Ground-space overlaps and the gap of a qutrit chain with a matrix-product ground state

On an infinite chain with the states |0⟩, |1⟩, |2⟩, Ω has amplitudes ⋯A(s₁)A(s₂)⋯, where
A(0) = [[0,2], [1,0]]
A(1) = [[1,0], [1,0]]
A(2) = [[1,0], [0,0]]
In H = Σhᵢ, each h projects 2 adjacent sites on the kernel of their density matrix in Ω. Bound the bulk gap Δ.

All bounds are rounded outwards (lower ones down, upper ones up). Percentages come from the printed bounds.

The entries of A(s₁)A(s₂) give the 2-site states that occur in Ω:
(1,1): 2|00⟩ + 2|01⟩ + |11⟩ + |12⟩ + |21⟩ + |22⟩
(1,2): 2|10⟩ + 2|20⟩
(2,1): |01⟩ + |02⟩ + |11⟩ + |12⟩
(2,2): 2|00⟩ + 2|10⟩
They span 4 of 9 dimensions. Products of length 2 span all 2×2 matrices and 3 sites have exactly 4 zero-energy states. So on any longer stretch those differ only by their end indices, and Ω is the infinite chain's only one.

Lower bounds. Let εₘ be the least nonzero level of m consecutive terms with open ends. Terms more than 1 apart commute, so their products are ≥ 0, and ‖h‖ ≤ 1. Squaring the block and adding its translates, as Knabe did, then gives Δ ≥ (mεₘ − 1)/(m − 1), which no length below makes positive. A semidefinite program also finds a γ for which H² − γH splits into positive m-term pieces and positive distant products, so Δ ≥ γ.
m | largest matrix | εₘ ≥ | unknowns in the program | γ | seconds
2 | 27 | 0.1250 | 15 | fails (≈ −0.36) | 0.02
3 | 81 | 0.1254 | 276 | 0.0339 | 0.2
4 | 243 | 0.1028 | 3003 | 0.0773 | 11
5 | 729 | 0.0999 | – | not run | 0.6

The transfer map E(X) = ΣA(s)XA(s)ᵀ is [[2,0,0,4], [1,0,2,0], [1,2,0,0], [2,0,0,0]] on X₁₁,X₁₂,X₂₁,X₂₂. From (x + 2)²(x − 2)(x − 4) = 0 its top eigenvalue is λ = 4, with left eigenvector L = diag(1, 1) and right R = [[2,1], [1,1]]. The next in modulus is 2, so the correlation length is 1.44.

Inner products of n-site ground states are entries of Eⁿ:
E²: [[12,0,0,8], [4,4,0,4], [4,0,4,4], [4,0,0,8]]
E³: [[40,0,0,48], [20,0,8,16], [20,8,0,16], [24,0,0,16]]
E⁴: [[176,0,0,160], [80,16,0,80], [80,0,16,80], [80,0,0,96]]
E⁵: [[672,0,0,704], [336,0,32,320], [336,32,0,320], [352,0,0,320]]
They fix δ = ‖G_XY G_YZ − G_XYZ‖, where G projects on the zero-energy states of adjacent stretches X, Y, Z. Following Fannes, Nachtergaele and Werner, cover the chain by blocks XY of m terms, s = |X| = |Z| sites apart. Each is at least εₘ(1 − G), and those projectors add up to an operator with gap at least 1 − 2δ. Averaging over the s placements gives Δ ≥ (s/m)εₘ(1 − 2δ):
2+1+2 sites: δ ≤ 0.846, no bound
2+2+2 sites: δ² = 4/25, δ ≤ 0.4, Δ ≥ (2/3)·0.1254·0.2 ≥ 0.0167
3+2+3 sites: δ ≤ 0.356, Δ ≥ (3/4)·0.1028·0.288 ≥ 0.0222
3+3+3 sites: δ ≤ 0.239, Δ ≥ (3/5)·0.0999·0.522 ≥ 0.0312
Nachtergaele's martingale method instead sorts an excitation by the leftmost site Z at which it leaves the ground space. If YZ has n sites and m terms, X is infinite and δ√n < 1, then Δ ≥ εₘ(1 − δ√n)²/m:
∞+2+1 sites: δ ≤ 0.346, δ√3 ≤ 0.6, Δ ≥ 0.1250·0.4²/2 ≥ 0.0100
∞+3+1 sites: δ ≤ 0.268, δ√4 ≤ 0.536, Δ ≥ 0.1254·0.464²/3 ≥ 0.00899
∞+4+1 sites: δ ≤ 0.106, δ√5 ≤ 0.238, Δ ≥ 0.1028·0.762²/4 ≥ 0.0149
∞+5+1 sites: δ ≤ 0.0752, δ√6 ≤ 0.185, Δ ≥ 0.0999·0.815²/5 ≥ 0.0132

One site has density matrix [[3,2,1], [2,2,1], [1,1,1]]/6. A single mode Σₓe^(ikx)(Oₓ − ⟨O⟩)Ω is orthogonal to Ω, so Δ is at most its energy f/S, where f and S are the Fourier sums over all x of ⟨O₀†HOₓ⟩ and of the connected Cₓ = ⟨O₀†Oₓ⟩:
O | ⟨O⟩ | C₀, C₁, C₂ | f | k | S | Δ ≤
|0⟩⟨0| | 1/2 | 1/4, 0, 0 | 19/96 + (1/24) cos k | π | 1/4 | 5/8
|0⟩⟨1| | 1/3 | 2/9, 1/72, 1/72 | 1/6 + (1/24) cos k | π | 2/9 | 9/16
|0⟩⟨2| | 1/6 | 5/36, −1/36, 5/144 | 1/16 | π | 11/36 | 9/44
|1⟩⟨0| | 1/3 | 7/18, 1/72, 1/72 | 43/96 + (1/8) cos k | π | 7/18 | 93/112
|1⟩⟨1| | 1/3 | 2/9, −1/36, 1/72 | 47/192 | π | 1/3 | 47/64
|1⟩⟨2| | 1/6 | 5/36, 1/72, −1/144 | 31/192 + (5/96) cos k | 2π/3 | 5/36 | 39/40
|2⟩⟨0| | 1/6 | 17/36, −1/36, 5/144 | 15/32 + (5/48) cos k | π | 23/36 | 105/184
|2⟩⟨1| | 1/6 | 11/36, 1/72, −1/144 | 55/192 + (1/6) cos k | π | 1/4 | 23/48
|2⟩⟨2| | 1/6 | 5/36, 1/72, −1/144 | 29/192 + (1/24) cos k | 2π/3 | 5/36 | 15/16
Optimizing a plane wave of one tensor that replaces the A's on 1, 2, 3, 4, 5 sites (8, 24, 72, 216, 648 parameters, 3 s) gives Δ ≤ 0.117, 0.0988, 0.0970, 0.0964, 0.0962 at k = π.

So 0.0773 ≤ Δ ≤ 0.0962, a width of 20% of the upper bound. Overlapping blocks reach 32% of the upper bound, and the martingale method 15%.